Is there a gap in a qutrit chain with the moves 11 ↔ 20 and 12 ↔ 21?

Each site of an infinite chain has the states |0⟩, |1⟩, |2⟩, and H = Σhᵢ, where hᵢ acts on 2 consecutive sites as P₁ + P₂ + 2P₃, with orthogonal projectors on
P₁: |11⟩ + 2|20⟩
P₂: |12⟩ + 2|21⟩
P₃: |10⟩
Bound Δ, the infimum of the positive spectrum over all finite defects and domain walls between zero-energy states.

All bounds are rounded outwards (lower ones down, upper ones up). The percentage width comes from the printed bounds.

The moves conserve the count N(1) + 2N(2). Up to period 3, the repeating patterns on which no term acts are 0 and 2.

Upper bounds. H maps a finite defect in such patterns only to other shapes and positions of it, and any positive level among these is at least Δ (z is the Bloch phase per step, tried at ±1). A search of hundreds of defects for low levels gave these examples:
- …000 1 000… cannot move. On it H = 2.
- …000 2 000… and …000 11 000… form a closed class, which stays in place. On it 5H = [[4,2], [2,11]]. Here the lowest level is (15 − √65)/10 ≤ 0.6938.
- …222 1 222… only hops, in steps of 1. On it 5H = 5 + 2z + 2z⁻¹. At z = −1 this is 1/5.
- …000 111 222… reaches more than 1000 shapes. Keeping 3, 10, 40, 200, 1000 of them, always adding the narrowest neighbour (widths up to 3, 4, 6, 10, 18), and minimizing ⟨H²⟩/⟨H⟩, which ignores zero modes, gives Δ ≤ 1.00, 0.369, 0.0745, 0.01555, 0.015220.

On 3 sites, h₁+h₂ splits the strings on which it acts into connected classes:
010 (and 3 more with this spectrum): 2
011 020 (and 1 more with this spectrum): [[1,2], [2,4]]/5, eigenvalues 0, 1
110 200: [[11,2], [2,4]]/5, characteristic polynomial 5x² − 15x + 8, eigenvalues (15 − √65)/10, (15 + √65)/10
111 120 201 210: [[2,2,2,0], [2,5,0,2], [2,0,4,0], [0,2,0,14]]/5, characteristic polynomial 125x⁴ − 625x³ + 900x² − 400x + 8, eigenvalues 0.0210, 0.854, 1.24, 2.89
112 121 202 211 220: [[2,2,2,0,0], [2,5,0,2,0], [2,0,4,0,0], [0,2,0,5,2], [0,0,0,2,4]]/5, characteristic polynomial x(625x⁴ − 2500x³ + 3525x² − 2050x + 404), eigenvalues 0, 0.416, 0.863, 1.14, 1.58
122 212 221: [[1,2,0], [2,5,2], [0,2,4]]/5, eigenvalues 0, 3/5, 7/5

Lower bounds. Let εₘ be the least nonzero level of m consecutive terms with open ends. Terms more than 1 apart commute, so their products are ≥ 0, and ‖h‖ ≤ 2. Squaring the block and adding its translates, as Knabe did, then gives Δ ≥ (mεₘ − 2)/(m − 1), which no length below makes positive. More flexibly, a semidefinite program makes Σᵢⱼhᵢhⱼ/(m − |i − j|) − γΣhᵢ/m + Y⊗1 − 1⊗Y ≥ 0 on the block, where Y acts on the excited states of m − 1 terms, within each class of strings that they connect. Over all translates Y cancels and only distant products are missing, so H² ≥ γH and Δ ≥ γ.
m | largest matrix | εₘ ≥ | in the class of | unknowns in Y | γ | seconds
2 | 5 | 0.0209 | 111 | 3 | fails (≈ −0.24) | 0.01
3 | 12 | 0.0164 | 1112 | 32 | 0.00911 | 0.07
4 | 30 | 0.0155 | 11122 | 227 | 0.01495 | 0.2
5 | 76 | 0.0153 | 111222 | 1508 | 0.015204 | 2
6 | 196 | 0.0152 | 1112222 | – | not run | 0.2

What mattered at m = 5. Each version of that inequality is limited by a worst block state (uncertified), whose products at distance 0, 1, … add up to about the best γ, in units of its energy. With Y = 0 it has 59, 40, 1, <1, ≈0% of its energy on successive terms, whereas Y forces equal shares.
version | % of its energy in the leading parts of h | products by distance | γ
Y = 0 | P₂: 61, P₃: 28, P₁: 11 | 1.285, −1.584, 0.002, ≈0, ≈0 | none
no products beyond distance 1 | P₂: 66, P₃: 26, P₁: 8 | 1.265, −1.286 | none
full | P₂: 63, P₃: 25, P₁: 12 | 1.2487, −1.2356, 0.0021, ≈0, ≈0 | 0.015204

So 0.015204 ≤ Δ ≤ 0.015220, a width of 0.11% of the upper bound.